Two qubits with XX coupling, and one mode with bond coupling

With Pauli matrices X, Y, Z and an untruncated oscillator a, in units of a's quantum,
H = 1.5(Z₁ + Z₂) − 0.25X₁X₂ + a†a + 0.5X₁X₂(a + a†).
Bound the ground energy E from below, by sums of squares and by constraints on the ground state's moments.

Bounds are rounded outwards (lower ones down, upper ones up). Gaps and percentages come from the printed numbers, unless stated otherwise.

H is real and commutes with Z₁Z₂ and the relabelling (2 → 1, 1 → 2). A Ritz state with up to 6 quanta gives E ≤ −3.04882280, which is S ≈ 0.0384 below the uncoupled level at −3.0104. Dropping the square A†A with A = 0.5X₁X₂ + a leaves −0.25 + 1.5(Z₁ + Z₂) − 0.25X₁X₂, so E ≥ −3.2604, a gap of 5.5 S.

Any other squares A†A may be dropped too, if what remains acts on the qubits alone. Letting A combine a, a† and qubit operators of the same symmetry gives −3.04921, closing 99.8% of that gap. No single further pair of terms, a symmetrized Pauli operator times a lowering and a raising operator, gains much.

Pruned and rounded, such a certificate is H = R + Σ Qᵢⱼvᵢ†vⱼ, with Q positive semidefinite and given by its lower triangle:
v = (X₁X₂, i(X₁Y₂ + Y₁X₂), Y₁Y₂, Z₁Z₂, a, a†),
Q = [0.753; −0.426, 0.37; −0.134, 0.324, 0.51; −0.062, 0.063, 0.063, 0.013; 0.386, −0.106, 0.099, 0.019, 0.968; 0.114, −0.106, −0.099, −0.019, 0, 0.032].
Expanding reproduces H's terms with oscillators, here up to adjoints and relabelling:
X₁X₂a: 0.386 + 0.114 = 0.5
a†a: 0.968 + 0.032 = 1
iX₁Y₂a: 0.106 − 0.106 = 0
Y₁Y₂a: 0.099 − 0.099 = 0
Z₁Z₂a: 0.019 − 0.019 = 0
What remains is R = −2.048 − 0.124(X₁X₂ + Y₁Y₂) − 1.008Z₁Z₂, whose lowest eigenvalue gives E ≥ −3.056. This short version closes 97% of the first gap.

Allowing every A that is linear in the oscillator is the same as minimizing ⟨H⟩ over moments of degree 2 with all ⟨A†A⟩ ≥ 0, and gives −3.0488328. An eigenstate also has ⟨[H, O]⟩ = 0, which that optimum violates. For example, with shares from unrounded bounds:
[H, Y₁Y₂a²] = Z₁Z₂a − 3i(X₁Y₂a² + Y₁X₂a²) − 2Y₁Y₂a² has the mean −3.5e-4. Imposed alone, it closes under 1% of what is left.
[H, X₁X₂a²] = −a − 2X₁X₂a² + 3i(X₁Y₂a² + Y₁X₂a²) has the mean 3.5e-4. Imposed alone, it closes under 1% of what is left.
A ground state has ⟨O†[H, O]⟩ ≥ 0 as well, since O cannot lower its energy. One case limits the fourth moment:
O = a²: ⟨X₁X₂a†²a + 2a†²a²⟩ ≤ 0.

In the table O runs over the products whose commutator fits the degree, and ⟨Oᵢ†[H, Oⱼ]⟩ is a positive matrix.
constraints | moments | lower bound | gap/S | time
degree 2: squares | 21 | −3.0488328 | 2.6e-4 | 8 ms
and [H, O] | 21 | −3.0488261 | 8.6e-5 | 8 ms
and O†[H, O] | 21 | −3.0488261 | 8.6e-5 | 20 ms
degree 4: squares alone | 50 | −3.0488328 | 2.6e-4 | 10 ms
and O†[H, O] for O = a² | 50 | −3.04882282 | 5.2e-7 | 20 ms
and [H, O] | 50 | −3.04882282 | 5.2e-7 | 20 ms
and O†[H, O] | 50 | −3.04882281* | 2.6e-7 | 50 ms
*Proved, but the solver was too inaccurate to tell whether these constraints give more.
Squares of degree 4 alone gain nothing, as their quartic terms cannot cancel. The solver's residuals are bounded with the ground state's ‖aᵏψ‖ ≤ 0.5ᵏ, which follows from taking those powers for O. Maximizing ⟨H⟩ under the last row's constraints gives E ≤ −3.0488227 with no trial state.

With ⟨H⟩ held below the Ritz bound, the sixth row encloses these moments of the equal mixture of ground states:
moment | first row's optimum (uncertified) | proved
⟨Z₁⟩ | −0.985 | [−0.9848, −0.9847]
⟨X₁X₂⟩ | 0.095 | [0.0953, 0.0954]
⟨X₁X₂a⟩ | −0.080 | [−0.0797, −0.0796]
⟨a²⟩ | 0.040 | [0.0398, 0.0399]
⟨a†a⟩ | 0.009 | [0.0089, 0.0090]